CH₃ torsion in butanal: the A–E splitting

The CH₃ group of butanal (SMILES CCCC=O), with the dihedrals O–C–C–C near 0° and C–C–C–C near 180°, turns about its C–C bond. In cm⁻¹, on 2π-periodic functions,

H = −5.82 d²/dφ² + V, V = 1127(1 − cos 3φ)/2 + 4(1 − cos 6φ)/2.

V was fitted to MP2/def2-TZVP energies along a relaxed scan, and F = 5.82 comes from the reduced moment of inertia; the rounded numbers define H.

H mixes the waves exp(imφ) only within a class of m modulo 3. Let E_A and E_E be the lowest levels for m ≡ 0 and m ≡ 1, and bound δ = E_E − E_A. All claims are about this model, not about experiment.

Bounds, including derived ones, are rounded outwards (lower ones down, upper ones up). Widths, ratios and the difference of two Ritz values come from the printed numbers.

With c = cos 3φ, V = 567.5 − 563.5c − 4c² ≥ 0. The positive function exp(bc) has local energy Hψ/ψ = V + 52.38(bc − b²(1 − c²)). At b = 2.2 that is 313.9808 − 448.264c + 249.5192c², least at c = 0.898, so by Barta's inequality both levels are at least 112.65.

In plane waves the diagonal is 5.82m² + 565.5, and m is coupled to m ± 3 by −281.75 and to m ± 6 by −1. For E_E keep the 5 waves m = −5, −2, 1, 4, 7, whose diagonal entries are 711, 588.78, 571.32, 658.62, 850.68. The lowest eigenvector of this block is about (0.272, 0.558, 0.633, 0.430, 0.169), and gives E_E ≤ 131.1.

Since V ≥ 0 and E_E ≤ 131.1, on the omitted waves H − E_E is at least the diagonal matrix 5.82m² − 131.1, which is 241.38 at m = −8, 450.9 at m = 10, 573.12 at m = −11 and 852.48 at m = 13, and larger beyond. Eliminating them (a Schur complement) therefore takes at most Σₘ H_am H_mb/(5.82m² − 131.1) from the block, as a matrix in a and b. The corners lose 281.75²/241.38 + 1²/573.12 = 328.87 at m = −5 and 281.75²/450.9 + 1²/852.48 = 176.06 at m = 7; the off-diagonal entries beside them lose 1.17 and 0.625, and the diagonal loses 0.00414 at m = −2 and 0.00222 at m = 4. With 75.6 subtracted from its diagonal, the lowered block has the positive pivots 306.5, 252.0, 178.7, 135.2, 2.8. So E_E ≥ 75.6.

Keeping more waves of least |m| in each class gives (fewer than 3 do not bound δ, and are left out):

waves | E_A | E_E | δ | width/final δ | time
3 | [−3954, 192] | ≤ 196.4 | no bound | – | 5 ms
5 | [97.2, 129.1] | [75.6, 131.1] | [−54, 34] | 4300000 | 10 ms
7 | [118.1, 119.7] | [117.6, 120.1] | [−2.1, 2.0] | 200000 | 30 ms
9 | [118.826, 118.875] | [118.811, 118.899] | [−0.07, 0.08] | 7400 | 50 ms
11 | [118.84194, 118.84286] | [118.8416, 118.8437] | [−0.0013, 0.0018] | 150 | 70 ms
13 | [118.842161, 118.842173] | [118.842178, 118.842205] | [0.5×10⁻⁵, 4.4×10⁻⁵] | 1.9 | 90 ms
15 | [118.842163559, 118.842163636] | [118.84218380, 118.84218402] | [2.016×10⁻⁵, 2.047×10⁻⁵] | 0.015 | 100 ms
17 | [118.84216357089, 118.84216357126] | [118.8421838409, 118.8421838421] | [2.02696×10⁻⁵, 2.02713×10⁻⁵] | 8.4×10⁻⁵ | 200 ms

With 3 waves the omitted floor, 145.5 at |m| = 5, is not above the rounded upper bound 196.4, so E_E has no Schur bound. Barta's bound misses E_A by 6.2, or 310000 times δ, and the Schur bound overtakes it with 7 waves. The two levels' brackets separate with 13 waves. The difference of two Ritz values is no bound: with 11 waves it is 0.00084. For butanal the splitting is 607.66 to 607.72 kHz, 3.48×10⁻⁶ of the free rotor's value 5.82 cm⁻¹.

Changing one thing at a time:

change | waves | E_A | δ | lower end/2.02696×10⁻⁵
CD₃ (F = 3.18) | 23 | [88.534, 88.535] | [2.497×10⁻⁸, 2.498×10⁻⁸] | 0.00123
CT₃ (F = 2.3) | 27 | [75.539, 75.540] | [2.776×10⁻¹⁰, 2.777×10⁻¹⁰] | 1.37×10⁻⁵
cos 6φ term dropped | 17 | [118.11, 118.12] | [2.08556×10⁻⁵, 2.08568×10⁻⁵] | 1.03
coefficient 1127 lowered to 960 | 17 | [109.52, 109.53] | [7.466×10⁻⁵, 7.467×10⁻⁵] | 3.68
coefficient 1127 raised to 1300 | 19 | [127.79, 127.80] | [5.741×10⁻⁶, 5.742×10⁻⁶] | 0.283

Without the term in cos 6φ H is Mathieu's operator with q = 1127/52.38 ≈ 21.5158. The deep-well formula 314.28·√(2/π)·q^(3/4)·exp(−4√q) gives 2.192×10⁻⁵, which is 1.05 times the certified 2.08556×10⁻⁵.

Gaps and ratios use the printed bounds unless stated. Intermediate decimals and uncertified values are each rounded from full precision. The final splitting is the row with 17 waves.